Planar squeezing of a spin 7: bounds from sums of squares

How closely can a spin have both S_x = 7 and S_y = 0? The mean of (S_x − 7)² + 4 S_y² is that of H + 49. On the 15 states of S = 7, with [S_x, S_y] = iS_z,
H = S_x² + 4 S_y² − 14 S_x.
Bound the lowest eigenvalue E.

Bounds are rounded outwards (lower ones down, upper ones up). Gaps and percentages come from the printed numbers, unless stated otherwise.

A coherent state along the unit vector n has ⟨S_x²⟩ = 45.5 n_x² + 3.5, so ⟨H⟩ = 45.5 n_x² + 182 n_y² − 98 n_x + 17.5. At n = (1, 0, 0), E ≤ −35.00. At the unrounded minimum the curvatures of ⟨H⟩/S are 1.000 and 53.00, so harmonic fluctuations would lower its −35.000 by (√53.00 − √1.000)²/4, to −44.860 (uncertified). With m the projection on the unrounded best n, the states m = 6 and 5 lie 27.0 and 52.0 above m = 7, and |⟨7|H|5⟩| ≈ 19.1. Mixing m ≥ 5 gives E ≤ −41.249, m ≥ 3 gives E ≤ −43.108 and m ≥ −1 gives E ≤ −43.752.

Berezin–Lieb. H is an integral over coherent-state projectors, which resolve the identity, of a function found by S_x → 8 n_x and S_x² → 8·8.5 n_x² − 4. So E is at least that function's minimum on the sphere. The function is 68 n_x² + 272 n_y² − 112 n_x − 20. Completing squares, E ≥ −20 − 56²/68 ≥ −66.12.

Real squares. No multiple of the Casimir S_x² + S_y² + S_z² = 56 is needed. Completing each square, E ≥ 0 − 7² ≥ −49.00. Equality would need the sharp values S_x = 7 and S_y = 0, against ΔS_y ΔS_z ≥ |⟨S_x⟩|/2 = 3.5.

Complex squares are positive too, and bring in the commutators:
A = 1.09 S_x − 6.7, A†A = 1.1881 S_x² − 14.606 S_x + 44.89,
B = 0.09 S_z − 0.6 iS_y, B†B = 0.36 S_y² + 0.0081 S_z² − 0.054 S_x.
With 0.09 times the Casimir,
H + 5.04 = 1.09 S_x² + 4.09 S_y² + 0.09 S_z² − 14 S_x = A†A/1.09 + B†B/0.09 + r S_y² − 6.7²/1.09,
where r = 4.09 − 0.6²/0.09 ≈ 0.090 > 0. So E ≥ −5.04 − 6.7²/1.09 ≥ −46.23.

Diagonalization gives E ≤ −43.76534, which is about 8.77 below the best coherent state's −35.000. Gaps are shares of that 8.77. The ground state's unrounded moments give ⟨A†A/1.09⟩ ≈ 1.6, ⟨B†B/0.09⟩ ≈ 0.83 and ⟨r S_y²⟩ ≈ 0.081. The harmonic estimate is too low by 12%. The best sums of squares of polynomials of degree d in the spin give these bounds, beside the (uncertified) moments of their dual solutions. Each row has its own certificate, which isn't printed, so d = 1 can beat the rounded squares above.
d | operators | E ≥ | gap | ⟨S_x²⟩ | ⟨S_y²⟩ | ⟨S_z²⟩ | ⟨S_x⟩ | time
1 | 4 | −46.16234 | 27% | 36.54 | 0.48 | 18.98 | 6.04 | 20 ms
2 | 9 | −43.76947 | 0.047% | 43.04 | 0.90 | 12.06 | 6.46 | 60 ms
3 | 16 | −43.76535 | 0.00011% | 43.07 | 0.90 | 12.03 | 6.46 | 0.1 s
exact | – | −43.76535 | – | 43.07 | 0.90 | 12.03 | 6.46 | –

For other spins, with the linear terms multiplied by S/7, the energy, that scale and each method's gap are below. The row S = 7 uses the figures above, and the others unrounded ones.
S | E ≤ | scale | Berezin–Lieb | real squares | d = 1 | d = 2
7/2 | −9.08 | 3.84 | 344% | 82% | 43% | 0.077%
7 | −43.76 | 8.77 | 255% | 60% | 27% | 0.047%
14 | −187.39 | 19.4 | 205% | 44% | 18% | 0.047%
28 | −769.96 | 42.0 | 175% | 33% | 13% | 0.048%